Twelve impenetrable particles of unequal masses

Point particles of masses 2, 1, 4, 4, 2, 3, 1, 3, 4, 3, 2 and 4 keep that order in a hard box of length 1. H = −Σ(1/mᵢ)∂ᵢ², and ψ vanishes at every contact, so this is a billiard in a 12-simplex. Bound its ground energy E, in units of π².

Bounds are rounded outwards (lower ones down, upper ones up). Percentages come from the printed bounds.

Equal masses m are free fermions with E = 650/m, and adding mass lowers E, so 325/2 ≤ E ≤ 650.

Let s₀, …, s₁₂ be the gaps. Their product φ is positive, and its local energy Hφ/φ, whose minimum is a lower bound (Barta), is 1/(s₀s₁) + 2/(s₁s₂) + 1/(2s₂s₃) + 1/(2s₃s₄) + 1/(s₄s₅) + 2/(3s₅s₆) + 2/(s₆s₇) + 2/(3s₇s₈) + 1/(2s₈s₉) + 2/(3s₉s₁₀) + 1/(s₁₀s₁₁) + 1/(2s₁₁s₁₂). Apply AM–GM with the weights (6, 7, 3, 4, 6, 3, 8, 4, 4, 4, 5, 5)/59. The resulting monomial is least at s = (6, 13, 10, 7, 10, 9, 11, 12, 8, 8, 9, 10, 5)/118, so π²E ≥ 8×59³/(5⁵·6⁶·7¹⁴·8²⁴·9²¹·10³⁵·11¹¹·12³⁵·13¹³·16⁸·20⁵)^(1/59), or E ≥ 169.3.

Dropping the kinetic energy of every (k + 1)-th particle turns it into a wall that may stand anywhere. A block between walls costs e/length², and by Hölder the blocks together cost at least (Σ∛e)³. Unequal blocks are triangles and tetrahedra, certified by finite elements. Their e and all cube roots are rounded down.

k | frozen particles | blocks' masses and e | cost
1 | 1, 3, 5, 7, 9, 11 | (1) 1; (4) 1/4; (3) 1/3; (3) 1/3; (3) 1/3; (4) 1/4 | (1 + 0.629 + 0.693 + 0.693 + 0.693 + 0.629)³ ≥ 81.57
1 | 2, 4, 6, 8, 10, 12 | (2) 1/2; (4) 1/4; (2) 1/2; (1) 1; (4) 1/4; (2) 1/2 | (0.793 + 0.629 + 0.793 + 1 + 0.629 + 0.793)³ ≥ 99.70
2 | 1, 4, 7, 10 | (1, 4) 2.812; (2, 3) 2.062; (3, 4) 1.450; (2, 4) 1.821 | (1.411 + 1.272 + 1.131 + 1.221)³ ≥ 127.6
2 | 2, 5, 8, 11 | (2) 1/2; (4, 4) 5/4; (3, 1) 3.111; (4, 3) 1.450; (4) 1/4 | (0.793 + 1.077 + 1.459 + 1.131 + 0.629)³ ≥ 131.7
2 | 3, 6, 9, 12 | (2, 1) 3.643; (4, 2) 1.821; (1, 3) 3.111; (3, 2) 2.062 | (1.538 + 1.221 + 1.459 + 1.272)³ ≥ 165.4
3 | 1, 5, 9 | (1, 4, 4) 6.327; (3, 1, 3) 7.028; (3, 2, 4) 4.873 | (1.849 + 1.915 + 1.695)³ ≥ 162.6
3 | 2, 6, 10 | (2) 1/2; (4, 4, 2) 4.581; (1, 3, 4) 6.752; (2, 4) 1.821 | (0.793 + 1.660 + 1.890 + 1.221)³ ≥ 172.2
3 | 3, 7, 11 | (2, 1) 3.643; (4, 2, 3) 4.873; (3, 4, 3) 4.304; (4) 1/4 | (1.538 + 1.695 + 1.626 + 0.629)³ ≥ 165.2
3 | 4, 8, 12 | (2, 1, 4) 7.369; (2, 3, 1) 8.346; (4, 3, 2) 4.953 | (1.945 + 2.028 + 1.704)³ ≥ 182.9

Each particle moves in k of its k + 1 rows, so E ≥ 81.57 + 99.70 ≥ 181.2, E ≥ (127.6 + 131.7 + 165.4)/2 ≥ 212.3 and E ≥ (162.6 + 172.2 + 165.2 + 182.9)/3 ≥ 227.6. From above, try Πsᵃ, with a power a for each gap.

gap | adjacent Σ1/m | a | Σ(1/m)/(2a − 1) | mean s
s₀ | 1/2 | 5/4 | 1/3 | 3.5/51 = 0.069
s₁ | 1/2 + 1 = 3/2 | 7/4 | 3/5 | 4.5/51 = 0.088
s₂ | 1 + 1/4 = 5/4 | 7/4 | 1/2 | 4.5/51 = 0.088
s₃ | 1/4 + 1/4 = 1/2 | 5/4 | 1/3 | 3.5/51 = 0.069
s₄ | 1/4 + 1/2 = 3/4 | 3/2 | 3/8 | 4/51 = 0.078
s₅ | 1/2 + 1/3 = 5/6 | 3/2 | 5/12 | 4/51 = 0.078
s₆ | 1/3 + 1 = 4/3 | 7/4 | 8/15 | 4.5/51 = 0.088
s₇ | 1 + 1/3 = 4/3 | 7/4 | 8/15 | 4.5/51 = 0.088
s₈ | 1/3 + 1/4 = 7/12 | 5/4 | 7/18 | 3.5/51 = 0.069
s₉ | 1/4 + 1/3 = 7/12 | 5/4 | 7/18 | 3.5/51 = 0.069
s₁₀ | 1/3 + 1/2 = 5/6 | 3/2 | 5/12 | 4/51 = 0.078
s₁₁ | 1/2 + 1/4 = 3/4 | 3/2 | 3/8 | 4/51 = 0.078
s₁₂ | 1/4 | 1 | 1/4 | 3/51 = 0.059

With Σ(2a + 1) = 51 and the fourth column's sum, Dirichlet's integral gives π²E ≤ 50×49×(49/9)/4. A polynomial factor improves on it:

degree | terms | E ≤ | excess over 227.6 | time
0 | 1 | 337.9 | 48% | 10 ms
1 | 13 | 335.5 | 47% | 10 ms
2 | 91 | 309.7 | 36% | 30 ms
3 | 455 | 303.2 | 33% | 0.8 s

So 227.6 ≤ E ≤ 303.2, where the lower bound is that of k = 3. The last trial state has the mean gaps (0.066, 0.094, 0.090, 0.066, 0.076, 0.078, 0.092, 0.092, 0.070, 0.069, 0.078, 0.075, 0.054).